Weighted clusters for the SU(3) Heisenberg model on the frustrated bilayer triangular lattice, J = (0.6, 1, 0.3)

SU(3) spins, each with three colours, sit on the infinite frustrated bilayer triangular lattice. Its 2D cell has two sites (A1, A2), and A1(1,0) is A1 shifted by (1,0) cells. Each cell's 13 bonds form three symmetry classes:
class 1, J₁ = 0.6: A1–A1(1,0), A1–A1(0,1), A1–A1(1,−1), A2–A2(1,0), A2–A2(0,1), A2–A2(1,−1) (in a layer, making separate nets)
class 2, J₂ = 1: A1–A2 (rungs, making dimers)
class 3, J₃ = 0.3: A1–A2(1,0), A1–A2(−1,0), A1–A2(0,1), A1–A2(0,−1), A1–A2(1,−1), A1–A2(−1,1) (diagonals between the layers, making a connected net)
H = Σ J Pᵢⱼ counts each bond once. Pᵢⱼ swaps two sites' colours. Bound the ground-state energy per site, e.

Bounds are rounded outwards (lower ones down, upper ones up). Gaps and percentages come from the printed numbers.

Let p₁, p₂, p₃ be the means of ⟨P⟩ over each class. Then e = 1.8 p₁ + 0.5 p₂ + 0.9 p₃. The contents of Young diagrams with at most three rows show 6p₁ + p₂ ≥ −2 on a seven-arm star (A1, A2, A1(1,0), A1(−1,0), A1(0,1), A1(0,−1), A1(1,−1), A1(−1,1)), 6p₁ + p₂ + 6p₃ ≥ −2 on a 13-arm star and 4p₁ + 2p₂ + 4p₃ ≥ −2 on a 5-site simplex (A1, A2, A1(1,0), A2(1,0), A2(0,1)). Multiplying by 0.15, 0.05 and 0.15 and summing gives e ≥ −0.7000.

Any state bounds e from above. These repeat a unit along the given cell vectors, perhaps with commuting or disjoint gates on top, so that interval arithmetic can evaluate them on the infinite lattice.
optimized unit | repeated by | e ≤
six unentangled spins | (1,1) (1,−2) | 0.45 + 10⁻⁶
one 10-site and one 8-site cluster | (4,−5) (1,1) | 0.0762
one 10-site and one 8-site cluster joined by six 3-site gates | (4,−5) (1,1) | 0.0378

For Anderson's cluster bound, spread one cell's total couplings, 3.6 for p₁, 1 for p₂ and 1.8 for p₃, over the matching terms in a cluster, to make an operator W. Averaged over its symmetry copies, ⟨W⟩ = 2e in the ground state, so e ≥ λ/2 for its lowest eigenvalue λ. The weights can be tuned, and other terms added with weights that cancel over equivalent places, since neither changes that average. These are five of 38 clusters tried with tuned weights, each the best trade-off of bound and simplicity in its size range, except II, picked as a weaker contrast:
I, A1 with four of its 13 neighbours: A1, A1(−1,0), A2, A1(0,−1), A1(−1,1)
II, a 6-site simplex: A1, A2, A1(1,0), A1(0,1), A2(1,0), A2(0,1)
III, a tetrahedron with three of its 16 neighbours: A1, A2, A1(1,0), A2(1,0), A1(−1,0), A1(0,1), A1(1,−1)
IV, a triangle with six of its 17 neighbours: A1, A2, A2(1,0), A2(0,1), A2(1,−1), A1(0,1), A1(1,−1), A2(0,−1), A2(−1,1)
V, A1 with ten of its 13 neighbours: A1, A1(−1,0), A2, A2(−1,0), A1(0,−1), A1(−1,1), A2(0,−1), A2(−1,1), A1(1,0), A1(0,1), A1(1,−1)

The table has certified lower bounds on e, with the number of free weights in brackets. The gap is from a row's best bound to the best trial state's energy, relative to 1.0289, that state's depth below the infinite-temperature energy 16/15.
cluster | sites | bonds by class | equal weights | tuned weights | added pair terms | added three-site terms | gap | seconds
I | 5 | 5+1+3 | −1.1978 | −0.9091 (3) | none free | −0.8988 (5) | 91% | 0.1
II | 6 | 6+3+6 | −1.3346 | none free | none free | none free | 133% | <0.1
III | 7 | 7+2+7 | −1.0099 | −0.6324 (9) | −0.6155 (10) | −0.5359 (23) | 56% | 0.4
IV | 9 | 11+3+11 | −0.8482 | −0.4241 (11) | −0.4178 (14) | −0.3596 (45) | 39% | 3
V | 11 | 17+4+15 | −0.5645 | −0.2951 (19) | −0.2930 (27) | not run | 32% | 18
On V, tuned weights close 45% of the gap from −0.5645 and added pair terms 0.35%. The 5 sites of I beat the 6 of II by 0.4358.

Number the sites of IV from 1 to 9. Each row's terms share its weight evenly.
for | terms | equal weight | mean in a ground state of that W | tuned weight
p₁ | 1–6, 1–7 | 36/55 | −0.268 | 0.254
p₁ | 2–3 | 18/55 | −0.389 | 0.542
p₁ | 2–4, 2–5 | 36/55 | −0.230 | 1.11
p₁ | 2–8, 2–9 | 36/55 | −0.276 | 1.006
p₁ | 3–4, 3–5 | 36/55 | −0.266 | 0.362
p₁ | 4–9, 5–8 | 36/55 | −0.686 | 0.326
p₂ | 1–2 | 1/3 | −0.395 | 0.62
p₂ | 4–6, 5–7 | 2/3 | −0.687 | 0.38
p₃ | 1–3 | 9/55 | −0.401 | 0.148
p₃ | 1–4, 1–5 | 18/55 | 0.881 | 0.423
p₃ | 1–8, 1–9 | 18/55 | −0.216 | 0.168
p₃ | 2–6, 2–7 | 18/55 | 0.898 | 0.788
p₃ | 3–6, 3–7 | 18/55 | −0.236 | 0.148
p₃ | 6–9, 7–8 | 18/55 | −0.668 | 0.125
Equal weights let p₃ be −0.668 on 6–9 but 0.898 on the equivalent 2–6. Tuning gives these two terms the weights 0.063 and 0.39, and both means become 0.226 in a mixture of the tuned W's lowest states. For the Young diagrams [5,3,1], [4,3,2], [5,2,2], [4,4,1], [3,3,3], W's lowest levels are −0.8484, −0.8482, −0.8479, −0.8349, −0.8332, and no other sector goes below the least of them. With these rounded weights, interval Cholesky factorization proves W ≥ −0.8485, so e ≥ −0.4243. The table's −0.4241 comes from a separate certificate, with the weights tuned to seven decimals.

That optimum still tells apart operators that the lattice makes equivalent. Added terms equalize the set below.
added terms | mean beforehand | weight
P on 3–8, 3–9 | 0.854 | 0.091
P on 4–5 | 0.599 | −0.0848
P on 6–7 | 0.315 | −0.004
P on 8–9 | 0.729 | −0.0022
The 14 earlier weights are now 0.284, 0.5179, 1.1186, 1.0142, 0.3273, 0.338, 0.6229, 0.3771, 0.1554, 0.418, 0.1894, 0.7637, 0.1436, 0.1299. With this rounding, W ≥ −0.8356, so e ≥ −0.4178, a gain of 0.0065.

The best lower bound is the table's entry for V with added pair terms, whose certificate isn't printed. So −0.2930 ≤ e ≤ 0.0378, which is 0.4122 to 0.7430 below the unentangled state's 0.45.
uncertified mean | optimum of cluster V | best trial state | difference × coefficient in e
p₁ | −0.2049 | −0.0094 | 0.3519
p₂ | −0.4418 | −0.5632 | −0.0607
p₃ | 0.3296 | 0.3736 | 0.0396
The last column adds up to 0.3308, which is cluster V's gap.

Retuning cluster IV, without added terms, at other values of J₁ gives these bounds, beside its uncertified means:
J₁ | e ≥ | p₁ | p₂ | p₃
0 | −0.4920 | 0.39 | −0.68 | −0.17
0.2 | −0.3614 | 0.14 | −0.97 | 0.04
0.4 | −0.3205 | −0.07 | −0.71 | 0.12
0.8 | −0.6022 | −0.34 | −0.06 | 0.26
1 | −0.8134 | −0.36 | 0.11 | 0.25
1.4 | −1.2621 | −0.38 | 0.23 | 0.24
Used as a trial state at another J₁, the original ground state has energy e + (3p₁)(J₁ − 0.6), which can't be below that row's bound. Since e ≤ 0.0378, J₁ = 1.4 gives p₁ ≥ (−1.2621 − 0.0378)/2.4 ≥ −0.542 and J₁ = 0 gives p₁ ≤ (−0.4920 − 0.0378)/(−1.8) ≤ 0.295.